Raising a lower bound with cutting planes, one fixed square at a time: 8 electrons in 6 orbitals of Ni(CO)₄

Ni(CO)₄, square planar at the metal. Bond lengths in Å: C4–O5, C6–O7 1.15; Ni–C6 1.76. We keep 8 electrons in 6 localized RHF/6-31G orbitals, and freeze the other 76. Filled in the mean field: 1 = σ(Ni–C6), 2 = π(C4–O5), 3 = π(C6–O7), 4 = p(C2) + p(C4) + p(C6) + p(C8). Empty: 5 = p(C2) − p(C4) + p(O5), 6 = p(C2) − p(C6) + p(O7).

Let a_p and b_p remove an up and a down electron from orbital p, and E_pq = a_p†a_q + b_p†b_q. Then H = Σ h_pq E_pq + ½ Σ (pq|rs) (E_pq E_rs − δ_qr E_ps) is defined by these rounded integrals, with h_pq = h_qp and (pq|rs) = (qp|rs) = (rs|pq). Any others are set to zero. That can drop small repulsion integrals, apart from their mean field, which we add to h. With that and the rounding, this H is only a model of the active space. Energies are in millihartree.
h11 = −3012, h22 = −2300, h33 = −2600, h44 = −1964, h55 = −1804, h66 = −2129, h23 = 54, h24 = −116, h25 = −14, h26 = −80, h34 = −228, h35 = −60, h36 = 43, h45 = 91, h46 = 276, h56 = 241
(11|11) = 655, (11|22) = 180, (11|33) = 335, (11|44) = 287, (11|55) = 232, (11|66) = 420, (22|22) = 642, (22|33) = 141, (22|44) = 199, (22|55) = 387, (22|66) = 159, (33|33) = 642, (33|44) = 199, (33|55) = 168, (33|66) = 396, (44|44) = 264, (44|55) = 252, (44|66) = 251, (55|55) = 381, (55|66) = 217, (66|66) = 397
(13|13) = 10, (14|14) = 20, (16|16) = 46, (24|24) = 16, (25|25) = 97, (26|26) = 7, (34|34) = 16, (35|35) = 7, (36|36) = 97, (45|45) = 52, (46|46) = 48, (56|56) = 44
(11|23) = −11, (11|24) = −14, (11|25) = −29, (11|26) = 28, (11|34) = 50, (11|35) = 15, (11|36) = −67, (11|45) = 15, (11|46) = −95, (11|56) = −40, (22|24) = 54, (22|25) = 138, (22|26) = −25, (22|34) = −8, (22|35) = 25, (22|36) = −14, (22|45) = −68, (22|46) = 6, (22|56) = −58, (33|24) = −8, (33|25) = −15, (33|26) = 24, (33|34) = 54, (33|35) = −26, (33|36) = 136, (33|45) = 10, (33|46) = −63, (33|56) = −49, (44|25) = −31, (44|26) = 6, (44|35) = 6, (44|36) = −31, (55|23) = −5, (55|24) = 39, (55|34) = −12, (55|35) = 19, (55|36) = −23, (55|45) = −57, (55|46) = 21, (55|56) = −22, (66|23) = −5, (66|24) = −15, (66|25) = −24, (66|26) = 19, (66|34) = 42, (66|36) = −6, (66|45) = 29, (66|46) = −57, (66|56) = −14
(12|14) = −5, (12|16) = 7, (13|14) = 12, (13|16) = −20, (14|15) = 6, (14|16) = −29, (15|16) = −9, (23|25) = 6, (23|36) = 6, (24|35) = 6, (24|45) = −26, (24|56) = −14, (25|26) = −19, (25|45) = 11, (25|46) = −5, (25|56) = −7, (26|34) = 6, (26|45) = −6, (26|46) = −11, (26|56) = −8, (34|46) = −25, (34|56) = −12, (35|36) = −19, (35|45) = −12, (35|46) = −6, (35|56) = −9, (36|45) = −5, (36|46) = 12, (36|56) = −7, (45|56) = 33, (46|56) = 29

E₀ is the lowest energy of this finite-basis H for 8 electrons with total spin 0. ⟨H⟩ is linear in the moments γ_pq = ⟨E_pq⟩ and Γ(pq|rs) = ⟨E_pq E_rs⟩ − δ_qr γ_ps, the spin-free one- and two-electron reduced density matrices (RDMs). As H is real, we can take the state to be real, with γ_pq = γ_qp and Γ(pq|rs) = Γ(rs|pq) = Γ(qp|sr). Minimizing ⟨H⟩ over all values of the moments that meet a chosen set of necessary conditions is a semidefinite program, and gives a lower bound (the variational 2-RDM method, or bootstrap).

Our operators are the excitations E_pq, the triplet excitations M_pq = √6 b_p†a_q, the singlet pairs S_pq = b_q a_p + b_p a_q, the triplet pairs T_pq = √6 a_q a_p, the hole pairs S† and T†, and c_p = √2 a_p and c†. The square roots only clear fractions. Averaging a state over all directions of its spin leaves γ and Γ unchanged, so we always do so, for trial states too. Then γ and Γ determine the averages of our operators' products, through ⟨a_p†a_q⟩ = γ_pq/2, ⟨a_p†b_r†b_s a_q⟩ = [2Γ(pq|rs) + Γ(ps|rq)]/6 and ⟨a_p†a_r†a_s a_q⟩ = [Γ(pq|rs) − Γ(ps|rq)]/6, and the same with a and b exchanged.

The N-representability conditions that we impose are:
- Sum rules, two for the number of electrons and one for the total spin: Σ γ_pp = 8, Σ_r Γ(pq|rr) = 7γ_pq and Σ_r Γ(pr|rq) = −2γ_pq.
- The square O†O has ⟨O†O⟩ ≥ 0 for every real combination O of the operators in a chosen basis, so that their moment matrix ⟨A†B⟩ is positive semidefinite. It has a block for each type of operator, and the constant 1 counts as type E. Complete blocks give the P (S, T), Q (S†, T†) and G (E, M) conditions.

For a cubic operator O, the three-body terms cancel in the anticommutator {O†, O} = O†O + OO†, which we take as its square. So ⟨{O†, O}⟩ ≥ 0 is one more condition on the same moments (Erdahl). Cubic operators in the basis get blocks of their own, with entries ⟨{A†, B}⟩. The blocks Ec and Ma hold the products E_pq c_r (spin 1/2) and M_pq a_r (spin 3/2), and if complete they give the T2 condition. Sc and Ta hold S_pq c_r (spin 1/2) and T_pq a_r (spin 3/2), and give T1. Not all are independent, as S_pq c_r + S_qr c_p + S_rp c_q = 0.

This H is small enough to diagonalize, so we do that first. To make a trial state, we take the main kets of the exact lowest state, and optimize and round their amplitudes. This trial state, which we don't normalize, gives an upper bound. In its kets, pq creates the singlet pair a_p†b_q† + a_q†b_p†, and pp creates a_p†b_p†.
ψ = 1000|11 22 33 44⟩ − 87|11 22 44 66⟩ − 87|11 33 44 55⟩ − 70|11 22 33 55⟩ − 60|11 22 33 66⟩ − 34|22 33 44 66⟩ − 21|11 22 34 55⟩ − 20|11 22 36 44⟩ − 19|11 25 33 44⟩ − 18|11 24 33 66⟩ + 17|11 33 44 56⟩ + 16|11 22 44 56⟩ − 12|11 22 33 56⟩ − 9|11 22 34 56⟩ + 8|11 22 55 66⟩ − 8|11 24 33 56⟩ + 7|11 33 55 66⟩ + 7|22 33 44 56⟩ − 6|11 22 44 55⟩ + 6|11 26 33 44⟩ − 6|11 33 44 66⟩ + 6|11 44 55 66⟩ + 5|11 22 34 66⟩ − 4|11 22 46 55⟩ − 4|11 33 45 66⟩ + 3|11 22 33 46⟩ + 3|11 22 35 44⟩ + 3|11 22 36 55⟩ + 3|11 23 44 55⟩ + 3|11 23 44 66⟩ + 3|11 25 33 66⟩ + 3|22 33 55 66⟩ + 3|33 44 55 66⟩ + 2|11 22 45 66⟩ + 2|11 24 33 55⟩ − 2|22 33 46 55⟩ − |11 26 33 55⟩ + |11 26 44 55⟩ + |11 35 44 66⟩
Its energy is U ≈ −12336.885, and its correlation energy, counted from its first ket, is 28. The orbitals hold 2.00, 1.98, 1.98, 1.98, 0.03 and 0.03 electrons. By the gap we mean U minus the lower bound, and by a gain or loss a rise or fall of the lower bound. We also use E₀ to judge our progress and decide when to stop.

We start with every linear and quadratic operator in the basis. The bound is then −12338.640.

Instead of enlarging the basis, we now add cutting planes: single conditions ⟨{O†, O}⟩ ≥ 0, in which O has up to 5 terms with fixed coefficients. The most violated cut on a few operators is the lowest eigenvector of their moment matrix at the minimizer. We also try 1 − θ times that matrix plus θ times the trial state's, which favours an O that nearly annihilates ψ. The eigenvectors are scaled and rounded to integers.

If the square averages to −v at the minimizer and to s in ψ, then moving the minimizer a fraction v/(v + s) of the way to ψ satisfies the cut. So its gain has the ceiling gap × v/(v + s). At each step we search the cubic operators for small sets that give a violated cut, and shortlist up to ten by cheap estimates that use ψ. We make their cuts for θ = 0, 0.5, 0.8 and 0.95, and discard any that the minimizer satisfies. We try the rest by solving again, and keep the best. Those that we show or work through are picked afterwards: the winner, and a random sample that favours cuts from the same set. Choices are made before rounding, and ties or very near ties are broken arbitrarily. Gains, losses and computed bounds follow from the rounded gaps, so a very small gain or loss shows as zero. Moments, matrix entries, weights and other diagnostics are each rounded from unrounded values, so they can disagree in the last digits, or show as zero when small. Numbers are computed in floating point unless they are called proved. Proved bounds are rounded outwards, and the windows between them come from the printed numbers, as do percentages. By the minimizer we mean the optimal moments, taken near their analytic centre if they aren't unique.

The dual solution is a certificate: it writes ⟨H⟩ as the bound plus nonnegative terms, such as weighted squares. A term's slack is its value in ψ, so the slacks add up to the gap and show where the bound, or ψ, falls short. In a tight certificate, an operator's square can therefore have a large weight only if the operator nearly annihilates ψ. A certificate's split into squares isn't unique, so squares that we quote in different places can come from different splits.

Step 1. The gap is 1.755. We try 22 cuts, and show 7.
Slack in each block or other part of the certificate, leaving out any that rounds to zero: E 0.14, M 0.51, S 0.78, S† 0.22, T† 0.11.
Terms with most slack, taking at most one from each block: the square of S66 − 0.79 S55 − 0.57 S46 + 0.39 S45 + … with weight 30 has 0.39; the square of M46 + 0.7 M66 − 0.58 M56 − 0.48 M65 + … with weight 6.5 has 0.18; the square of S33† + 0.67 S11† + 0.55 S34† − 0.53 S22† + … with weight 68 has 0.10.
The minimizer has γ55 = 0.034 (0.029 in ψ) and Γ(46|55) = −0.006 (0.000 in ψ; coefficient 42 in ⟨H⟩, counting every term with this moment). For A = S45c2, B = S56c2 and C = S55c2,
⟨{A†, A}⟩ = 4 − 2γ22 − 2γ44 − 2γ55 + Γ(22|44) + Γ(22|55) + 2Γ(44|55) + 2Γ(45|54) = 0.0046
⟨{A†, B}⟩ = −2γ46 + Γ(22|46) + 2Γ(45|56) + 2Γ(46|55) = −0.0152, ⟨{B†, B}⟩ = 4 − 2γ22 − 2γ55 − 2γ66 + Γ(22|55) + Γ(22|66) + 2Γ(55|66) + 2Γ(56|65) = 0.022
⟨{A†, C}⟩ = −4γ45 + 2Γ(22|45) + 4Γ(45|55) = 0.014, ⟨{B†, C}⟩ = −4γ56 + 2Γ(22|56) + 4Γ(55|56) = 0.011, ⟨{C†, C}⟩ = 8 − 4γ22 − 8γ55 + 4Γ(22|55) + 4Γ(55|55) = 0.056
In ψ, these entries are 0.00526; −0.00173, 0.0092; 0.0014, 0.0088, 0.0494.
θ | O | ⟨{O†, O}⟩ | in ψ | ceiling | gain
0 | 3A + 2B − C | −0.13 | 0.069 | 1.15 | 0.199
0.8 | 4A + 2B − C | −0.18 | 0.10 | 1.13 | 0.197
0.95 | 5A + 3B − C | −0.29 | 0.15 | 1.16 | 0.179
0.95 | 13 M65a6 + 2 M44a5 + 2 M44a6 − 2 M54a6 − M64a5 | −0.54 | 0.41 | 1.00 | 0.029
0 | 2 M44a6 − 2 M54a5 − 2 M55a6 + 2 M64a6 − M54a6 | −0.31 | 0.056 | 1.49 | 0.356
0.5 | 3 M65a6 + 2 M44a6 − M54a6 − M64a5 | −0.14 | 0.088 | 1.08 | 0.189
0.8 | 5 M55a6 − 3 M64a6 + M54a6 | −0.25 | 0.080 | 1.33 | 0.164
We keep the square of 2 M44a6 − 2 M54a5 − 2 M55a6 + 2 M64a6 − M54a6. Since M54a6 takes an electron from the nearly empty orbital 6, and its adjoint puts an electron into the nearly full orbital 4, both nearly annihilate ψ, and its square averages to only 0.087 there.

Step 2. The gap is 1.399. We try 16 cuts, and show 5.
The minimizer has Γ(45|66) = −0.006 (−0.001 in ψ; coefficient 58 in ⟨H⟩) and Γ(55|66) = 0.024 (0.003 in ψ). For A = M44a5, B = M64a6 and C = M65a6,
⟨{A†, A}⟩ = 3γ44 − 3Γ(44|44) − Γ(44|55) − 2Γ(45|54) = 0.0067
⟨{A†, B}⟩ = −Γ(45|66) − 2Γ(46|65) = 0.0121, ⟨{B†, B}⟩ = 3γ66 − Γ(44|66) − 2Γ(46|64) − 3Γ(66|66) = 0.011
⟨{A†, C}⟩ = Γ(44|66) + 2Γ(46|64) = −0.0003, ⟨{B†, C}⟩ = −Γ(45|66) − 2Γ(46|65) = 0.0121, ⟨{C†, C}⟩ = 3γ66 − Γ(55|66) − 2Γ(56|65) − 3Γ(66|66) = 0.00414
In ψ, these entries are 0.0065; 0.0015, 0.0086; 0.0002, 0.00154, 0.00277.
θ | O | ⟨{O†, O}⟩ | in ψ | ceiling | gain
0 | A − B + C | −0.027 | 0.012 | 0.97 | 0.141
0.8 | 2C + A − B | −0.040 | 0.018 | 0.96 | 0.117
0.95 | 3C − B | −0.024 | 0.024 | 0.70 | 0.026
0.5 | 3 M65a6 + 2 M44a5 + 2 M54a5 − 2 M64a6 − M64a5 | −0.40 | 0.069 | 1.19 | 0.357
0.8 | 3 M65a6 + 2 M54a5 + M44a5 | −0.11 | 0.040 | 1.03 | 0.156
We keep the square of 3 M65a6 + 2 M44a5 + 2 M54a5 − 2 M64a6 − M64a5. Since M64a5 takes an electron from the nearly empty orbital 5, and its adjoint puts an electron into the nearly full orbital 4, both nearly annihilate ψ, and its square averages to only 0.072 there.

Step 3. The gap is 1.042. We try 16 cuts, and show 4.
Slack by part: E 0.11, M 0.22, S 0.24, S† 0.22, T† 0.05, cuts 0.20.
Terms with most slack: the square of S55 − 0.86 S66 + 0.25 S46 − 0.25 S45 + … with weight 30 has 0.14; the square of S33† + 0.77 S34† + 0.57 S24† − 0.56 S44† + … with weight 46 has 0.11.
For A = E12c1 and B = E11c2,
⟨{A†, A}⟩ = 2γ11 − Γ(11|11) + Γ(11|22) + 2Γ(12|21) = 1.99702
⟨{A†, B}⟩ = −γ11 − Γ(11|11) = −3.99455, ⟨{B†, B}⟩ = 2γ11 + 2Γ(11|11) = 7.9891
In ψ, these entries are 1.997516; −3.99503, 7.99006.
θ | O | ⟨{O†, O}⟩ | in ψ | ceiling | gain
0 | 2A + B | −0.0010 | 0 | 1.04 | 0.002
0.5 | 5 M55a6 + 3 M54a5 − 2 M44a6 − M53a6 + M54a6 | −0.10 | 0.11 | 0.50 | 0.017
0.5 | 5 M55a6 + 3 M54a5 − M53a6 + M54a6 | −0.059 | 0.10 | 0.39 | 0.007
0 | 9 S55c4 − 7 S56c4 − 4 S66c4 + 2 S66c2 + S22c4 | −0.91 | 1.9 | 0.34 | 0.010
We keep the square of 5 M55a6 + 3 M54a5 − 2 M44a6 − M53a6 + M54a6.

Step 4. The gap is 1.025. We try 12 cuts, and show 5.
For A = E12c1 and B = E11c2,
⟨{A†, A}⟩ = 2γ11 − Γ(11|11) + Γ(11|22) + 2Γ(12|21) = 1.99694
⟨{A†, B}⟩ = −γ11 − Γ(11|11) = −3.99453, ⟨{B†, B}⟩ = 2γ11 + 2Γ(11|11) = 7.9891
In ψ, these entries are 1.997516; −3.99503, 7.99006.
θ | O | ⟨{O†, O}⟩ | in ψ | ceiling | gain
0 | 2A + B | −0.0013 | 0 | 1.03 | 0.003
0.5 | 9 M33a5 + 6 M34a5 + 4 M43a5 − 2 M53a6 − M63a5 | −0.10 | 0.28 | 0.270 | 0.001
0.5 | 9 M34a5 + 4 M43a5 + 2 M34a6 − 2 M53a6 | −0.14 | 0.82 | 0.149 | 0.001
0.5 | 16 S56c4 − 8 S55c4 + 6 S66c4 − 2 S66c2 − S22c4 | −1.5 | 1.6 | 0.50 | 0.012
0 | 10 S55c4 − 8 S56c4 − 5 S66c4 + S22c4 | −0.65 | 2.6 | 0.205 | 0.003
We keep the square of 16 S56c4 − 8 S55c4 + 6 S66c4 − 2 S66c2 − S22c4. To see why S55c4 and S22c4 go together, note that S55c4|11 33 44 55⟩ = S22c4|11 22 33 44⟩. These kets have amplitudes −87 and 1000 in ψ, so they cancel in S55c4 + 0.087 S22c4. Its square averages to 0.034 in ψ, against 0.094 for S55c4 alone.

Step 5. The gap is 1.013. We try 9 cuts, and show 3.
For A = E12c1 and B = E11c2,
⟨{A†, A}⟩ = 2γ11 − Γ(11|11) + Γ(11|22) + 2Γ(12|21) = 1.99700
⟨{A†, B}⟩ = −γ11 − Γ(11|11) = −3.99450, ⟨{B†, B}⟩ = 2γ11 + 2Γ(11|11) = 7.9890
In ψ, these entries are 1.997516; −3.99503, 7.99006.
θ | O | ⟨{O†, O}⟩ | in ψ | ceiling | gain
0 | 2A + B | −0.0010 | 0 | 1.01 | 0.002
0 | 4 M55a6 − 4 M65a6 − 3 M44a5 + 2 M54a6 + 2 M64a5 | −0.31 | 0.31 | 0.51 | 0.046
0 | 3 M65a6 − 2 M55a6 − M54a6 − M64a5 | −0.051 | 0.084 | 0.38 | 0.021
We keep the square of 4 M55a6 − 4 M65a6 − 3 M44a5 + 2 M54a6 + 2 M64a5.

Step 6. The gap is 0.967. We try 14 cuts, and show 4.
For A = E12c1 and B = E11c2,
⟨{A†, A}⟩ = 2γ11 − Γ(11|11) + Γ(11|22) + 2Γ(12|21) = 1.997147
⟨{A†, B}⟩ = −γ11 − Γ(11|11) = −3.994623, ⟨{B†, B}⟩ = 2γ11 + 2Γ(11|11) = 7.989245
In ψ, these entries are 1.997516; −3.995031, 7.99006.
θ | O | ⟨{O†, O}⟩ | in ψ | ceiling | gain
0 | 2A + B | −0.00066 | 0 | 0.97 | 0.002
0 | 8 M65a6 − 4 M64a6 + 3 M62a5 − 2 M33a5 + 2 M54a5 | −0.087 | 0.39 | 0.176 | 0.002
0 | 6 M64a6 + 5 M44a6 − 5 M55a6 − 2 M43a6 − 2 M54a6 | −0.15 | 0.23 | 0.38 | 0.009
0.5 | 5 M55a6 − 4 M64a6 − 3 M44a6 + M54a6 | −0.012 | 0.11 | 0.095 | 0.000
We keep the square of 6 M64a6 + 5 M44a6 − 5 M55a6 − 2 M43a6 − 2 M54a6.

Step 7. The gap is 0.958. We try 12 cuts, and show 5.
The minimizer has Γ(11|55) = 0.063 (0.058 in ψ) and Γ(13|51) = −0.0031 (−0.0053 in ψ; coefficient 0 in ⟨H⟩). For A = M11a5 and B = M11a3,
⟨{A†, A}⟩ = 3γ11 − 3Γ(11|11) − Γ(11|55) − 2Γ(15|51) = −0.00017
⟨{A†, B}⟩ = −Γ(11|35) − 2Γ(13|51) = −0.00012, ⟨{B†, B}⟩ = 3γ11 − 3Γ(11|11) − Γ(11|33) − 2Γ(13|31) = 0.00002
In ψ, these entries are 0; 0, 0.
θ | O | ⟨{O†, O}⟩ | in ψ | ceiling | gain
0 | 2A + B | −0.0011 | 0 | 0.96 | 0.002
0 | 2 E12c1 + E11c2 | −0.0011 | 0 | 0.96 | 0.003
0.8 | 7 M44a6 + 5 M64a6 − 3 M24a6 − 2 M42a6 − M54a6 | −0.047 | 0.28 | 0.138 | 0.001
0.5 | 5 M65a6 − 2 M33a5 − 2 M64a6 + M54a5 + M62a5 | −0.015 | 0.075 | 0.160 | 0.001
0 | 5 M65a6 + 4 M54a5 + 2 M55a6 + 2 M62a5 − M42a5 | −0.078 | 0.16 | 0.31 | 0.007
We keep the square of 5 M65a6 + 4 M54a5 + 2 M55a6 + 2 M62a5 − M42a5.

With 7 cuts, the bound is −12337.836 and the gap is 0.951. We stop here, because our limited search finds no candidate that gains much, though a wider one might. These are the cuts' weights in the final certificate, and what each is now worth:
step | gain when added | weight now | loss if removed now
1 | 0.356 | 0.85 | 0.024
2 | 0.357 | 1.2 | 0.163
3 | 0.017 | 0.21 | 0.008
4 | 0.012 | 0.0061 | 0.002
5 | 0.046 | 0.29 | 0.056
6 | 0.009 | 0.13 | 0.012
7 | 0.007 | 0.16 | 0.007
Putting the cuts' terms into the basis instead (17 more operators), so that the solver can choose the coefficients, leaves a gap of 0.765.

For comparison, we can always take the most violated cut that we find, with θ = 0. To offset the factors √6, we divide the violations in blocks Ma and Ta by 1.5 before comparing them. That gives these cuts and gaps: 2 M44a6 − 2 M54a5 − 2 M55a6 + 2 M64a6 − M54a6 → 1.399; 9 S55c4 − 5 S56c4 − 4 S66c4 + 2 S44c5 + S22c4 → 1.359; 3 M65a6 + 2 M44a5 + 2 M54a5 − 2 M64a6 − M64a5 → 1.040; 7 M55a6 + 5 M54a5 − 3 M44a6 − 2 M53a6 + 2 M54a6 → 1.020; 5 M65a6 + 3 M44a5 − 2 M54a6 − 2 M64a5 → 1.011; 7 M44a6 − 6 M24a6 + 6 M64a6 − 3 M42a6 − 2 M54a6 → 1.004; 3 M65a6 + 2 M44a5 + M54a5 − M54a6 − M64a5 → 0.992. After as many cuts, the search above had 0.951.

Completing every cubic block would leave a gap of 0.054.

The sum-of-squares certificate for the conditions that we chose, rounded to rational numbers and verified in exact arithmetic, proves E₀ ≥ −12337.837.

With the trial state, we have proved −12337.837 ≤ E₀ ≤ −12336.885, a window of 0.952, or 3.4% of ψ's correlation energy. Our earlier diagonalization gave E₀ ≈ −12336.924, so the lower bound is off by 0.913 and the upper by 0.039.